Testing a 2-RDM bound against second-order perturbation theory: 8 electrons in 7 orbitals of the molecule BC(C)NN with its N4–C2–C3–H9 dihedral at 180°

The molecule C₂H₉BN₂ (SMILES BC(C)NN, with its heavy atoms numbered from the left), turned about its C2–C3 bond so that the dihedral N4–C2–C3–H9 is 180° (from 63°). Bond lengths in Å: C2–C3 1.55; C2–N4 1.46; C3–H11 1.09. We keep 8 electrons in 7 localized RHF/6-31G orbitals, and freeze the other 32. Filled in the mean field: 1 = σ(C2–N4), 2 = σ(C2–C3), 3 = σ(C3–H11), 4 = sp(N4). Empty: 5 = σ*(C2–C3), 6 = σ*(C2–N4), 7 = σ*(C3–H11).

H = Σ h_pq E_pq + ½ Σ (pq|rs)(E_pq E_rs − δ_qr E_ps), where E_pq = a_p†a_q + b_p†b_q, and a and b annihilate up and down electrons. Our bounds are for this finite model, defined by these rounded integrals, with h_pq = h_qp, (pq|rs) = (qp|rs) = (rs|pq) and all others zero. Repulsion integrals under 15 were replaced by their mean field. All energies are in millihartree.
h11 = −3816, h22 = −3414, h33 = −2962, h44 = −3061, h55 = −2580, h66 = −2799, h77 = −2085, h12 = −110, h13 = −16, h14 = −100, h15 = −82, h16 = 90, h23 = −147, h24 = 98, h25 = −98, h26 = −100, h27 = −50, h34 = 3, h35 = 91, h37 = −210, h45 = 46, h46 = 89, h56 = −43, h57 = −2, h67 = −24
(11|11) = 741, (11|22) = 385, (11|33) = 233, (11|44) = 526, (11|55) = 402, (11|66) = 669, (11|77) = 231, (22|22) = 663, (22|33) = 399, (22|44) = 249, (22|55) = 610, (22|66) = 416, (22|77) = 408, (33|33) = 680, (33|44) = 182, (33|55) = 403, (33|66) = 238, (33|77) = 635, (44|44) = 727, (44|55) = 262, (44|66) = 500, (44|77) = 180, (55|55) = 610, (55|66) = 438, (55|77) = 413, (66|66) = 663, (66|77) = 237, (77|77) = 641
(14|14) = 39, (15|15) = 15, (16|16) = 170, (23|23) = 17, (25|25) = 150, (26|26) = 19, (27|27) = 18, (35|35) = 19, (37|37) = 158, (46|46) = 28, (56|56) = 26, (57|57) = 21
(11|12) = 17, (11|16) = −56, (11|24) = −18, (11|25) = 94, (11|26) = 31, (11|35) = −17, (11|37) = 21, (11|46) = −27, (11|56) = 15, (22|14) = −17, (22|15) = 25, (22|16) = 87, (22|23) = 19, (22|35) = −28, (22|37) = 91, (22|45) = −30, (22|46) = −17, (33|15) = 16, (33|16) = 23, (33|23) = 23, (33|25) = −94, (33|27) = 25, (33|45) = −20, (44|14) = 41, (44|16) = −140, (44|25) = 41, (44|26) = 19, (44|45) = 53, (55|15) = 18, (55|16) = 92, (55|35) = −22, (55|37) = 96, (55|45) = −28, (55|46) = −18, (66|16) = −17, (66|25) = 110, (66|26) = 21, (66|35) = −18, (66|37) = 26, (66|46) = −22, (77|15) = 16, (77|16) = 25, (77|23) = 16, (77|25) = −101, (77|27) = 18, (77|45) = −21
(12|56) = 15, (14|46) = −26, (15|56) = 17, (16|25) = 39, (16|45) = −25, (23|27) = 15, (23|35) = −16, (23|57) = −15, (25|37) = −40, (26|56) = 20, (27|57) = −18, (35|57) = 17

To see why a bound on the energy E of the lowest singlet is loose, we weaken the correlation. Let F = Σ ε_p n_p, where ε is the diagonal of the Fock matrix, and replace H by F + λ(H − F). Does the bound get the energy right to second order in λ, and which conditions make it do so? The variational 2-RDM (two-electron reduced density matrix) lower bound, or bootstrap, is a semidefinite program. Its unknowns are the one- and two-body moments (expectation values), and it minimizes ⟨H⟩ under conditions that the true state meets. The moments that it finds, the minimizer, need not be those of any state. They can be taken real, and averaged over spin rotations. We start with the sum rules ⟨N⟩ = 8, ⟨E_pq N⟩ = 8⟨E_pq⟩ and ⟨S²⟩ = 0, and with ⟨O†O⟩ ≥ 0 for every O that removes two electrons (the P condition), adds two (Q) or moves one (G). At each step we try further conditions, shortlist them by their results, and from that list keep the cheapest that gains at least two thirds as much as the best, as λ → 0 when we aim at weak coupling and otherwise at λ = 1.

For orbital 1, say, α1 = a1†a1, β1 = b1†b1, α1′ = 1 − α1, n1 = E11, m1 = 2 − n1, S1 is its spin, and z1, s1 and d1 project on zero, single and double occupation. A configuration lists the number of electrons in each orbital. The upper bound comes from a trial state, here the lowest singlet eigenvector, at −15959.778. Its main configurations, with their weights rounded down, are 2222000 97.4%, 2202002 0.78%, 2022200 0.71%, 0222020 0.69%, 2112101 0.12%, 1122110 0.09%. Numbers are computed in floating point unless they are called proved. Proved bounds are rounded outwards. Unproved energies and gains can be off by 1 in their last digit, as we round them so that they add up. Working uses the printed numbers, an expectation value given without working uses the unrounded moments, and a 0 may be a small number rounded.

The ε_p = h_pp + Σ_i [2(pp|ii) − (pi|pi)], summed over filled i, are −826, −702, −671, −459, 590, 630 and 647. The mean-field determinant has ⟨H⟩ = −15911.
Second-order perturbation theory lowers the energy by λ² times the sum over excitations of a squared matrix element divided by the rise in F. That is 170²/2912 ≈ 9.92 for 11→66, 158²/2636 ≈ 9.47 for 33→77, 150²/2584 ≈ 8.71 for 22→55, 4·40²/2610 ≈ 2.45 for 23→57, 4·39²/2748 ≈ 2.21 for 12→56, 4·25²/2505 ≈ 1.00 for 14→56, 28²/2178 ≈ 0.36 for 44→66, 19²/2522 ≈ 0.14 for 33→55 and 0.34 for the rest, which add up to 34.60.

At λ = 1, ½ and ¼, the lowest singlet's energy less the determinant's, divided by λ², is −48.778, −40.297 and −37.206. The gaps that P, Q and G leave, divided by λ², are 1.569, 0.897 and 0.711. Their limit as λ → 0 comes from another semidefinite program, for the first- and second-order changes in the moments, and is 0.616. It isn't zero, so P, Q and G get even the second-order energy wrong.

Step 1. We aim at weak coupling, and look at λ = ¼, with the lowest eigenvector there as the trial state. We show a few of the moments, rounded, in units of 10⁻⁶. We mostly pick ones that differ a lot from the trial state's, or that a test below depends on.
moment | meaning | trial state | minimizer
m2 | holes in σ(C2–C3) | 624 | 636
z2 | σ(C2–C3) empty | 254 | 274
m2n6 | holes in σ(C2–C3) times electrons in σ*(C2–N4) | 67 | 229
m3n7 | holes in σ(C3–H11) times electrons in σ*(C3–H11) | 1129 | 1172
n6n7 | electrons in σ*(C2–N4) times electrons in σ*(C3–H11) | 0 | 187
E53² | a pair from σ(C3–H11) to σ*(C2–C3) | −3791 | −7762
E75² | a pair from σ*(C2–C3) to σ*(C3–H11) | 115 | 239
Against the trial state, the minimizer changes the terms of H that move no electrons by +0.048. Among the others, it saves most on moving a pair from σ(C3–H11) to σ*(C2–C3) (−0.019), then a pair from σ(C2–C3) to σ*(C3–H11) (−0.017), then a pair from σ(C2–C3) to σ*(C2–N4) (−0.017).
With K = n5 + n6 + n7 electrons excited, ⟨K(K − 1)⟩/⟨K⟩ would be 1 for double excitations alone. It is 1.00 in the trial state and 1.47 in the minimizer, whose excitations come in larger bunches.

To leading order, a double excitation's probability is the square of its amplitude, the moment that moves two electrons from given filled to given empty spin orbitals. So the sum of those squares, divided by half the number of excited electrons, should be at most 1 to that order. It is 0.999 in the trial state and 1.043 in the minimizer, which gets more amplitude than it pays for in excited electrons.

To find the numbered tests, we scan thousands of simple inequalities at the minimizer, and pick a few that it breaks, favouring short ones with a large estimated gain.

(1) An odd number of electrons in σ*(C2–C3) leaves a net spin. With Y = n5 − 1 and T = 2 S2 + S5, Y + 2Tz is odd, so its square is at least 1, and averaging over rotations gives 3Y² + 4T² ≥ 3.
⟨Y²⟩ = ⟨1 − n5 + 2 d5⟩ = 1000000 − 662 + 2(275) = 999888
⟨T²⟩ = ⟨3 s2 + ¾ s5 + 4 S2·S5⟩ = 3(88) + ¾(112) + 4(−73) = 56
⟨3Y² + 4T² − 3⟩ = 3(999888) + 4(56) − 3000000 = −112, which is impossible. The trial state gives 4.4.

Erdahl's T1 condition is ⟨O†O + OO†⟩ ≥ 0 for any sum O of products of three annihilators. The three-body terms cancel.
(2) This tests the amplitude for moving a pair from σ*(C2–C3) to σ*(C3–H11) with the T1 operators u = a3a7b7 and v = a3a5b5, writing (u,v) for ⟨u†v + vu†⟩.
(u,u) = ⟨α3α7β7 + α3′α7′β7′⟩ = ⟨½ m3 + d7 − ½ m3n7⟩ = ½(612) + 280 − ½(1172) = 0
(v,v) = ⟨α3α5β5 + α3′α5′β5′⟩ = ⟨½ m3 + d5 − ½ m3n5⟩ = ½(612) + 275 − ½(184) = 489
(u,v) = ⟨a7†b7†b5a5⟩ = ⟨½ E75²⟩ = ½(239) = 119.5
For O = 6u − v, (O,O) = 36(0) + 489 − 12(119.5) = −945, which is impossible. The trial state gives 64.

T2 is like T1, but for products of a creator followed by two annihilators. T2′ extends T2 by letting each of its two squares add its own single annihilators, on any of the same orbitals, to O. Braces limit O to some orbitals. Three sets in braces give the orbitals for each of O's three factors. Doublet or quartet limits O to that spin. We can ask that a few orbitals have a positive reduced density matrix, with only the electron numbers and spins that the other orbitals can complete. Its higher moments are new unknowns, shared with any other condition on those orbitals.
A condition's cost is its number of Lagrange multipliers: one for an equation or inequality, and r(r + 1)/2 for each spin block with r rows, which makes 3724 for P, Q and G.
Several candidates are chosen in advance, with each factor on all the filled or all the empty orbitals. They include two blocks of T2′ that we already expect, together, to get the second order right. To search for good orbitals for another condition, we estimate the gains of many choices at the λ that we look at, solve with up to three of the most promising, and list the best at that λ. Other candidates may just take the orbitals of a numbered test. In all we solve with 15 conditions, and list 13.
condition | cost | gap/λ² at 1 | at ½ | at ¼ | as λ → 0
(1) alone | 1 | 1.569 | 0.889 | 0.696 | 0.604
T1 on {2}{5,6,7}{5,6,7} | 51 | 1.267 | 0.623 | 0.487 | 0.433
density matrix of {3,5,7} | 105 | 1.312 | 0.678 | 0.522 | 0.466
T1 on {1,2,3,4}{5,6,7}{5,6,7} | 744 | 1.002 | 0.458 | 0.359 | 0.324
T1 on {1,2,3,4}{1,2,3,4}{5,6,7} | 1347 | 0.935 | 0.393 | 0.299 | 0.287
T2 on {5,6,7}†{1,2,3,4}{1,2,3,4} | 1347 | 1.569 | 0.897 | 0.711 | 0.616
T2′ on {1,2,3,4}†{5,6,7}{5,6,7} | 1353 | 0.985 | 0.323 | 0.136 | 0.008
T2′ on {2,3,5,7}†{2,3}{2,5,7} | 1588 | 1.145 | 0.590 | 0.448 | 0.367
density matrices of {2,3,4,7} and {2,3,5,7} | 1804 | 0.994 | 0.478 | 0.337 | 0.256
T2′ on {5,6,7}†{1,2,3,4}{1,2,3,4} | 2124 | 1.168 | 0.407 | 0.195 | 0.091
T1 on {1,2,4,5,6,7} | 2695 | 0.819 | 0.348 | 0.245 | 0.196
T2′ on {1,2,3,4}†{5,6,7}{5,6,7} plus T2′ on {5,6,7}†{1,2,3,4}{1,2,3,4} | 3477 | 0.947 | 0.308 | 0.130 | 0.000
doublet T1 | 6328 | 0.370 | 0.125 | 0.093 | 0.090
The cheapest that gets the second order right, to these digits, is T2′ on {1,2,3,4}†{5,6,7}{5,6,7} plus T2′ on {5,6,7}†{1,2,3,4}{1,2,3,4}. We keep T2′ on {1,2,3,4}†{5,6,7}{5,6,7}.

Step 2. We aim at full strength, and look at λ = 1. The unit is now 10⁻⁵.
moment | meaning | trial state | minimizer
m2n7 | holes in σ(C2–C3) times electrons in σ*(C3–H11) | 182 | 1040
m3n7 | holes in σ(C3–H11) times electrons in σ*(C3–H11) | 3315 | 3428
n5n7 | electrons in σ*(C2–C3) times electrons in σ*(C3–H11) | 155 | 977
n6n7 | electrons in σ*(C2–N4) times electrons in σ*(C3–H11) | 30 | 571
E61E54 | electrons from σ(C2–N4) to σ*(C2–N4) and from sp(N4) to σ*(C2–C3) | 4678 | 5395
Against the trial state, the minimizer changes the terms of H that move no electrons by +1.81. Among the others, it saves most on moving two electrons from σ(C2–N4) and sp(N4) to σ*(C2–C3) and σ*(C2–N4) (−0.36), then two electrons from σ(C2–C3) and σ(C3–H11) to σ*(C2–C3) and σ*(C3–H11) (−0.31), then two electrons from σ(C2–N4) and σ(C2–C3) to σ*(C2–C3) and σ*(C2–N4) (−0.27).
⟨K(K − 1)⟩/⟨K⟩ is 1.65, against 1.03 in the trial state.

(3) An odd number of electrons in σ(C3–H11), σ*(C2–N4) and σ*(C3–H11) leaves a net spin. With Y = m3 + n6 − n7 − 1 and T = S3 + S6 + S7, Y + 2Tz is odd, so 3Y² + 4T² ≥ 3.
⟨Y²⟩ = ⟨1 − m3 − n6 + 3 n7 + 2 z3 + 2 d6 + 2 d7 + 2 m3n6 − 2 m3n7 − 2 n6n7⟩ = 100000 − 1790 − 1754 + 3(1800) + 2(827) + 2(791) + 2(835) + 2(427) − 2(3428) − 2(571) = 99618
⟨T²⟩ = ⟨¾ s3 + ¾ s6 + ¾ s7 + 2 S3·S6 + 2 S3·S7 + 2 S6·S7⟩ = ¾(136) + ¾(172) + ¾(129) + 2(37) + 2(−82) + 2(−58) ≈ 122
⟨3Y² + 4T² − 3⟩ = 3(99618) + 4(122) − 300000 = −658, which is impossible. The trial state gives 189.

(4) This tests the amplitude for moving a pair from σ(C2–C3) to σ(C3–H11) with the T1 operators u = a3b3a7 and v = a2b2a7.
(u,u) = ⟨α3β3α7 + α3′β3′α7′⟩ = ⟨½ n7 + z3 − ½ m3n7⟩ = ½(1800) + 827 − ½(3428) = 13
(v,v) = ⟨α2β2α7 + α2′β2′α7′⟩ = ⟨½ n7 + z2 − ½ m2n7⟩ = ½(1800) + 782 − ½(1040) = 1162
(u,v) = ⟨a3†b3†b2a2⟩ = ⟨½ E32²⟩ = ½(473) = 236.5
For O = 6u − v, (O,O) = 36(13) + 1162 − 12(236.5) = −1208, which is impossible. The trial state gives 400.

Three-positivity is ⟨O†O⟩ ≥ 0 for every O with terms of degree one and three, with the three-body moments as new unknowns.
We solve with 10 conditions, and list 8.
condition | cost | gap/λ² at 1 | at ½ | at ¼ | as λ → 0
density matrix of {3,6,7} | 105 | 0.964 | 0.312 | 0.131 | 0.007
(4) for every choice of orbitals | 210 | 0.926 | 0.296 | 0.123 | 0.005
three-positivity on {3,5,7} | 1094 | 0.872 | 0.274 | 0.112 | 0.005
T1 on {1,2,3,4}{1,2,3,4}{5,6,7} | 1347 | 0.731 | 0.217 | 0.090 | 0.002
T1 on {5,7}{1,2,5,7}{1,2,3,4,6,7} | 1675 | 0.696 | 0.207 | 0.087 | 0.005
T2′ on {5,6,7}†{1,2,3,4}{1,2,3,4} | 2124 | 0.947 | 0.308 | 0.130 | 0.000
quartet T2 on {1,2,3,5}†{2,4,5,6,7}{1,3,4,5,6,7} | 3240 | 0.595 | 0.184 | 0.077 | 0.007
T2 on {1,2,3,4}†{1,2,3,4}{5,6,7} | 5832 | 0.796 | 0.254 | 0.107 | 0.007
The cheapest that gets the second order right, to these digits, is T2′ on {5,6,7}†{1,2,3,4}{1,2,3,4}. We keep T1 on {5,7}{1,2,5,7}{1,2,3,4,6,7}.

Step 3. We aim at full strength, and look at λ = 1. The unit is now 10⁻⁴.
moment | meaning | trial state | minimizer
m3n6 | holes in σ(C3–H11) times electrons in σ*(C2–N4) | 3 | 32
n5n6 | electrons in σ*(C2–C3) times electrons in σ*(C2–N4) | 18 | 45
n6n7 | electrons in σ*(C2–N4) times electrons in σ*(C3–H11) | 3 | 35
E61E54 | electrons from σ(C2–N4) to σ*(C2–N4) and from sp(N4) to σ*(C2–C3) | 468 | 553
E62E56 | electrons from σ(C2–C3) to σ*(C2–N4) and from σ*(C2–N4) to σ*(C2–C3) | 2 | −13
Against the trial state, the minimizer changes the terms of H that move no electrons by +1.48. Among the others, it saves most on moving two electrons from σ(C2–N4) and sp(N4) to σ*(C2–C3) and σ*(C2–N4) (−0.43), then two electrons from σ(C2–C3) and σ(C3–H11) to σ*(C2–C3) and σ*(C3–H11) (−0.22), then two electrons from σ(C2–N4) and σ(C2–C3) to σ*(C2–C3) and σ*(C2–N4) (−0.15).
⟨K(K − 1)⟩/⟨K⟩ is 1.32, against 1.03 in the trial state.

(5) This tests the amplitude for moving an electron from σ(C2–C3) to σ*(C2–C3) with the T2 operators u = E26a1, v = E56a1 and w = E21a1.
(u,u) = ⟨m1 − ½ m1m2 − ½ m1n6 + ½ m2n6 − 2 S2·S6⟩ = 165 − ½(30) − ½(312) + ½(40) − 2(2) = 10
(v,v) = ⟨n6 + ½ m1n5 − ½ m1n6 − ½ n5n6 − 2 S5·S6⟩ = 173 + ½(38) − ½(312) − ½(45) − 2(−1) = 15.5
(w,w) = ⟨½ m2 + z1 − ½ m1m2⟩ = ½(178) + 73 − ½(30) = 147
(u,v) = ⟨½ E52m1 + E62E56⟩ = ½(−5) + (−13) = −15.5
(u,w) = ⟨−½ E61m1 + ½ E62E21⟩ = −½(−8) + ½(8) = 8
(v,w) = ⟨½ E21E65⟩ = ½(−67) = −33.5
For O = 5u + 5v + w, (O,O) = 25(10) + 25(15.5) + 147 + 50(−15.5) + 10(8) + 10(−33.5) = −245.5, which is impossible. The trial state gives 632.

We solve with 7 conditions, and list 6.
condition | cost | gap/λ² at 1 | at ½ | at ¼ | as λ → 0
density matrix of {1,2,5,6} | 902 | 0.470 | 0.118 | 0.044 | 0.001
T1 on {1,2,3,4}{1,2,3,4}{5,6,7} | 1347 | 0.590 | 0.162 | 0.065 | 0.002
T2′ on {5,6,7}†{1,2,3,4}{1,2,3,4} | 2124 | 0.657 | 0.189 | 0.077 | 0.000
T2 on {1,2,3,4}†{1,2,3,4}{5,6,7} | 5832 | 0.638 | 0.185 | 0.075 | 0.004
T2 on {1,2,4,5,6}†{2,5,6}{1,2,4,5,6} | 6600 | 0.483 | 0.116 | 0.043 | 0.002
all of T1 | 6958 | 0.287 | 0.075 | 0.029 | 0.000
The cheapest that gets the second order right, to these digits, is T2′ on {5,6,7}†{1,2,3,4}{1,2,3,4}. We keep all of T1.

Step 4. We aim at full strength, and look at λ = 1.
moment | meaning | trial state | minimizer
m1m3 | holes in σ(C2–N4) times holes in σ(C3–H11) | 3 | 33
m3n6 | holes in σ(C3–H11) times electrons in σ*(C2–N4) | 3 | 34
n6n7 | electrons in σ*(C2–N4) times electrons in σ*(C3–H11) | 3 | 35
E52E73 | electrons from σ(C2–C3) to σ*(C2–C3) and from σ(C3–H11) to σ*(C3–H11) | 693 | 713
E61E54 | electrons from σ(C2–N4) to σ*(C2–N4) and from sp(N4) to σ*(C2–C3) | 468 | 495
Against the trial state, the minimizer changes the terms of H that move no electrons by +0.724. Among the others, it saves most on moving two electrons from σ(C2–C3) and σ(C3–H11) to σ*(C2–C3) and σ*(C3–H11) (−0.163), then two electrons from σ(C2–N4) and sp(N4) to σ*(C2–C3) and σ*(C2–N4) (−0.138), then two electrons from σ(C2–N4) and σ(C2–C3) to σ*(C2–C3) and σ*(C2–N4) (−0.126).
⟨K(K − 1)⟩/⟨K⟩ is 1.22, against 1.03 in the trial state.

condition | cost | gap/λ² at 1 | at ½ | at ¼ | as λ → 0
T1 on {1,2,3,4}{5,6,7}{5,6,7} | 744 | 0.287 | 0.075 | 0.029 | 0.000
T1 on {1,2,3,4}{1,2,3,4}{5,6,7} | 1347 | 0.287 | 0.075 | 0.029 | 0.000
quartet T2 | 10878 | 0.236 | 0.046 | 0.014 | 0.000
T2 on {1,2,4,5,6,7}†{1,2,4,5}{2,4,5,6} | 11421 | 0.241 | 0.047 | 0.015 | 0.000
T2′ on {1,2,3,6}†{1,5,6,7}{1,2,4,5,6,7} | 11749 | 0.247 | 0.050 | 0.016 | 0.000
We keep quartet T2.

At λ = 1 the gap is now 0.236, and the error in the second-order energy has gone from 0.616 to 0.000. Leaving out each addition in turn would lose 0.033, 0.000, 0.123 and 0.051 at λ = 1. For comparison, P, Q and G would leave 0.357 with all of T1 at a cost of 6958, or 0.025 with all of T2′ at a cost of 74781.

For the conditions that we kept, the Lagrange multipliers write H as a constant plus terms with nonnegative expectation values (a sum-of-squares certificate, too long to print). Rounding them and the trial state, checking in exact arithmetic and rounding the result outwards proves −15960.014 ≤ E ≤ −15959.777.
Evaluating the certificate in the trial state shows where the remaining gap is, rounded so as to add up: 0.001 in P, 0.019 in Q, 0.141 in G, 0.015 in T2′ on {1,2,3,4}†{5,6,7}{5,6,7}, 0.033 in all of T1 and 0.027 in quartet T2. The other condition has under 0.001.